Model of an ion on its first red and second blue sidebands with a Kerr term: bounds on ⟨a†a⟩

A doublet (σz = ±1, σ₊ = σ₋† = |↑⟩⟨↓|) couples to an untruncated oscillator a. In units of a's quantum,
H = a†a + 0.5σz + 0.02a†²a² + (aσ₊ + a†σ₋) + 0.6(a†²σ₊ + a²σ₋).
Enclose ⟨a†a⟩ in the lowest of the states that H connects to |0,↓⟩ (no quanta).

Bounds are rounded outwards (lower ones down, upper ones up), and pivots are rounded down. Widths come from the printed numbers.

aσ₊ annihilates |0,↓⟩, and a†²σ₊ and a†σ₋ alternately generate |0,↓⟩, |2,↑⟩, |3,↓⟩, |5,↑⟩, |6,↓⟩, …. In this chain d(n) = ⟨n|H|n⟩ and β(n) = ⟨n−1|H|n⟩², counting sites from 0.
|3j,↓⟩: d(2j) = 3j − 0.5 + 0.02(3j)(3j−1) = 0.18j² + 2.94j − 0.5, β(2j) = 3j.
|3j+2,↑⟩: d(2j+1) = (3j+2) + 0.5 + 0.02(3j+2)(3j+1) = 0.18j² + 3.18j + 2.54, β(2j+1) = 0.36(3j+2)(3j+1).
Thus d = −0.5, 2.54, 2.62, 5.9, 6.1, 9.62, 9.94, 13.7, … and β = 0, 0.72, 3, 7.2, 6, 20.16, 9, 39.6, ….

The lowest state is a trial state for H + εa†a, whose lowest level therefore obeys E(ε) ≤ E(0) + ε⟨a†a⟩. So E(0) is needed from above, and E(±ε) from below. The state ψ = (200, −84, 67, −33, 17, −8, 3, −1) has Σψ² = 52997 and Σdψ² = −20000 + 17922.24 + 11761.18 + 6425.1 + 1762.9 + 615.68 + 89.46 + 13.7 = 18590.26, and the links subtract 2(16800√0.72 + 5628√3 + 2211√7.2 + 561√6 + 136√20.16 + 24√9 + 3√39.6) ≥ 64023.3, so ⟨H⟩ ≤ (18590.26 − 64023.3)/52997 ≤ −0.8572. Its own value of a†a, (14112 + 13467 + 5445 + 1734 + 512 + 81 + 11)/52997 ≈ 0.667, is no bound.

For ε = 0.05, d(2j) = 0.18j² + 3.09j − 0.5 and d(2j+1) = 0.18j² + 3.33j + 2.64. For any weight q > 0, a link can lower the energy by at most qψ(n)² + (β/q)ψ(n−1)², by a completed square. So H ≥ diag R, with R(n) = d(n) − q(n) − β(n+1)/q(n+1) and q(0) = 0. The weights q(2j) = 0.625(3j) and q(2j+1) = 3j+2 give
R(2j) = 0.18j² + 3.09j − 0.5 − 0.625(3j) − 0.36(3j+1) = 0.18j² + 0.135j − 0.86,
R(2j+1) = 0.18j² + 3.33j + 2.64 − (3j+2) − 1.6 = 0.18j² + 0.33j − 0.96.
Beyond site 7, R(n) ≥ R(8) = 2.56 ≥ x = −0.8279, so there the pivots of H − x, eliminated inwards by p(n) = d(n) − x − β(n+1)/p(n+1), are at least q(n). From q(8) = 7.5, rounding down:
p(7): 15.0779 − 12/7.5 → 13.4779
p(6): 11.2179 − 39.6/13.4779 → 8.2797
p(5): 10.8479 − 9/8.2797 → 9.7609
p(4): 7.2279 − 20.16/9.7609 → 5.1625
p(3): 6.9779 − 6/5.1625 → 5.8156
p(2): 3.5979 − 7.2/5.8156 → 2.3598
p(1): 3.4679 − 3/2.3598 → 2.1966
p(0): 0.3279 − 0.72/2.1966 → 0.0001
All are positive, so E(0.05) ≥ −0.8279.

For ε = −0.05, d(2j) = 0.18j² + 2.79j − 0.5 and d(2j+1) = 0.18j² + 3.03j + 2.44. The same q gives R(2j) = 0.18j² − 0.165j − 0.86 and R(2j+1) = 0.18j² + 0.03j − 1.16. Beyond site 7, R(n) ≥ R(8) = 1.36 ≥ x = −0.8959, and from q(8) = 7.5:
p(7): 14.0459 − 12/7.5 → 12.4459
p(6): 10.3859 − 39.6/12.4459 → 7.2041
p(5): 10.1159 − 9/7.2041 → 8.8666
p(4): 6.6959 − 20.16/8.8666 → 4.4221
p(3): 6.5459 − 6/4.4221 → 5.189
p(2): 3.3659 − 7.2/5.189 → 1.9783
p(1): 3.3359 − 3/1.9783 → 1.8194
p(0): 0.3959 − 0.72/1.8194 → 0.0001
So E(−0.05) ≥ −0.8959.

Hence ⟨a†a⟩ ≥ (−0.8279 + 0.8572)/0.05 = 0.586 and ⟨a†a⟩ ≤ (−0.8572 + 0.8959)/0.05 = 0.774. With more digits in the energies, and ⟨a†a⟩ ≈ 0.668 as the scale:
last site kept | ε | lower | upper | width/⟨a†a⟩
3 | ±0.1 | 0.29 | 1.15 | 1.3
3 | ±0.01 | −1.97 | 3.34 | 7.9
3 | ±0.001 | −25.7 | 27.1 | 79
7 | ±0.1 | 0.53 | 0.91 | 0.57
7 | ±0.01 | 0.645 | 0.692 | 0.070
7 | ±0.001 | 0.60 | 0.73 | 0.19
13 | ±0.1 | 0.53 | 0.90 | 0.55
13 | ±0.01 | 0.650 | 0.686 | 0.054
13 | ±0.001 | 0.6661 | 0.6696 | 0.0052

The curvature −E″(0) ≈ 3.5 adds about 3.5|ε| to the width at small ε, while errors in the energies are divided by |ε|. From the row with last site 13 and ε = ±0.001, 0.6661 ≤ ⟨a†a⟩ ≤ 0.6696.